Ground-state bootstrap of a soft mode with three components

On the whole of ℝ³, with ħ = 1, H = ½(p_x² + p_y² + p_z²) + V and
  V = 0.25(x² + y² + z²) + 0.5(x² + y² + z²)² + 0.25(x²y² + x²z² + y²z²) + 0.5xyz.
Bound the ground energy E₀ on both sides.

Bounds, including derived ones, are rounded outwards (lower ones down, upper ones up). Widths and growth factors come from the printed numbers, and keep two significant digits.

Expanded, V = 0.5x⁴ + 1.25x²y² + 1.25x²z² + 0.5y⁴ + 1.25y²z² + 0.5z⁴ + 0.5xyz + 0.25x² + 0.25y² + 0.25z². The ground state is invariant under (y, z) → (−y, −z), (x, z) → (−x, −z), (y, z) → (z, y) and (x, y) → (y, x). The partial derivatives of V are
  V_x = 2x³ + 2.5xy² + 2.5xz² + 0.5yz + 0.5x
  V_y = 2.5x²y + 2y³ + 2.5yz² + 0.5xz + 0.5y
  V_z = 2.5x²z + 2.5y²z + 2z³ + 0.5xy + 0.5z
Stationarity, ⟨[H, O]⟩ = 0, gives
  O = xp_x: ⟨p_x²⟩ = 2⟨x⁴⟩ + 2.5⟨x²y²⟩ + 2.5⟨x²z²⟩ + 0.5⟨xyz⟩ + 0.5⟨x²⟩
So E₀ = ⟨ε⟩, with ε = 1.5x⁴ + 3.75x²y² + 3.75x²z² + 1.5y⁴ + 3.75y²z² + 1.5z⁴ + 1.25xyz + 0.5x² + 0.5y² + 0.5z².

Every state has ⟨O†O⟩ ≥ 0, and the ground state also has ⟨O†[H, O]⟩ ≥ 0, as O cannot lower its energy. For O = ∂_x + W, with a polynomial W, these are ⟨P⟩ ≥ 0 and ⟨N⟩ ≥ 0, where
  P = xV_x + W² − W_x, N = ½V_xx − 2WV_x + 0.5|∇W|², and likewise in the other variables.

From below:
  O = ∂_x + 1.6x + 0.1yz: P₁ = 2x⁴ + 2.5x²y² + 2.5x²z² + 0.01y²z² + 0.82xyz + 3.06x² − 1.6
  O = ∂_y + 1.6y + 0.1xz: P₂ = 2.5x²y² + 0.01x²z² + 2y⁴ + 2.5y²z² + 0.82xyz + 3.06y² − 1.6
  O = ∂_z + 1.6z + 0.1xy: P₃ = 0.01x²y² + 2.5x²z² + 2.5y²z² + 2z⁴ + 0.82xyz + 3.06z² − 1.6
  ε − 0.5P₁ − 0.5P₂ − 0.5P₃ = 0.5x⁴ + 1.245x²y² + 1.245x²z² + 0.5y⁴ + 1.245y²z² + 0.5z⁴ + 0.02xyz − 1.03x² − 1.03y² − 1.03z² + 2.4
This equals 1.86 + 0.25x²z² + 0.25x²y² + Σ vᵀGv, where the positive pivots of G's Gaussian elimination show that it is a sum of squares:
  v = (z², y², x², 1), G = [0.5, 0.4975, 0.4975, −0.515; 0.4975, 0.5, 0.4975, −0.515; 0.4975, 0.4975, 0.5, −0.51625; −0.515, −0.515, −0.51625, 0.54], pivots ≈ 0.50, 0.0050, 0.0037, 0.0065
  v = (yz, x), G = [0.25, 0.01; 0.01, 0.0025], pivots ≈ 0.25, 0.0021
Hence E₀ ≥ 1.86.

From above:
  O = ∂_x + 2.2x: N₄ = −8.8x⁴ − 11x²y² − 11x²z² − 2.2xyz + 0.8x² + 1.25y² + 1.25z² + 2.67
  O = ∂_y + 2.2y: N₅ = −11x²y² − 8.8y⁴ − 11y²z² − 2.2xyz + 1.25x² + 0.8y² + 1.25z² + 2.67
  O = ∂_z + 2.2z: N₆ = −11x²z² − 11y²z² − 8.8z⁴ − 2.2xyz + 1.25x² + 1.25y² + 0.8z² + 2.67
  −ε − 0.23N₄ − 0.23N₅ − 0.23N₆ = 0.524x⁴ + 1.31x²y² + 1.31x²z² + 0.524y⁴ + 1.31y²z² + 0.524z⁴ + 0.268xyz − 1.259x² − 1.259y² − 1.259z² − 1.8423
This equals −2.63 + Σ vᵀGv:
  v = (z², y², x², 1), G = [0.524, 0.52, 0.52, −0.6345; 0.52, 0.524, 0.52, −0.6345; 0.52, 0.52, 0.524, −0.6345; −0.6345, −0.6345, −0.6345, 0.7877], pivots ≈ 0.52, 0.0080, 0.0060, 0.015
  v = (yz, x), G = [0.27, 0.044; 0.044, 0.01], pivots ≈ 0.27, 0.0028
  v = (xz, y), G = [0.27, 0.045; 0.045, 0.01], pivots ≈ 0.27, 0.0025
  v = (xy, z), G = [0.27, 0.045; 0.045, 0.01], pivots ≈ 0.27, 0.0025
Hence E₀ ≤ 2.63.

Give weight 1 to x, y and z and weight 2 to each momentum. Both conditions, for all O up to a total weight, and stationarity, for products of two such O, form a semidefinite program in the moments. Its least and greatest ⟨H⟩ bound E₀, and its duals are checked exactly. The width between the bounds is relative to the zero-point energy, E₀ − min V ≈ 2.17.

constraints | free moments | lower | upper | width | seconds
⟨V⟩ with position moments only | 4 | −0.0001 | none | — | 0.02
weight 2, without ⟨O†[H, O]⟩ ≥ 0 | 4 | 1.87 | none | — | 0.04
weight 2 (13 operators) | 5 | 1.87 | 2.61 | 0.34 | 0.06
weight 3 (32 operators) | 12 | 2.1704 | 2.205 | 0.016 | 0.1
weight 4 (71 operators) | 21 | 2.1723343 | 2.17270 | 1.7×10⁻⁴ | 0.3
weight 5 (140 operators) | 38 | 2.17234307 | 2.17234329 | 1.0×10⁻⁷ | 1

Trial states give E₀ ≤ 2.183 (Hartree product) and E₀ ≤ 2.17234308 (24 oscillator states a variable). The bootstrap's upper bound passes the first at weight 4.

With constraints left out at weight 4, each bound's distance from the opposite end of the best interval, [2.17234307, 2.17234308], grows by the factor in brackets:

restriction | lower | upper
momenta appear in no product | 2.1646 (×880) | 2.58 (×1100)
no O above weight 2 mixes three variables | 2.172332 (×1.3) | 2.17310 (×2.1)
⟨O†O⟩ only without momenta | 1.76 (×47000) | 2.207 (×97)
⟨O†[H, O]⟩ ≥ 0 only to weight 3, stationarity kept | 2.1704 (×220) | 2.205 (×91)
⟨O†O⟩ only to weight 3 | 2.1709 (×160) | 2.1788 (×18)

The same constraints bound other means. The further columns are uncertified.

mean of | certified at weight 4 | a loose optimum at weight 2, without ⟨O†[H, O]⟩ ≥ 0 | Hartree product state
x² | [0.27483, 0.27509] | 0.3210 | 0.27
x²y² | [0.07064, 0.07083] | 0 within 10⁻⁴ | 0.074
x⁴ | [0.21486, 0.21529] | 0.3091 | 0.21
p_x² | [0.91979, 0.91999] | 0.78 | 0.92

The loose optimum has ⟨x⁴⟩/⟨x²⟩² = 3.00, while the true ratio is in [2.839, 2.851]. The variance of x is at least 0.274, so the dipole sum rule makes its polarizability at least 4 × 0.274² ≥ 0.300. The harmonic approximation min V + ½Σω, with min V ≈ 0 and ω ≈ 0.71, 0.71, 0.71, gives 1.065, which is provably too low.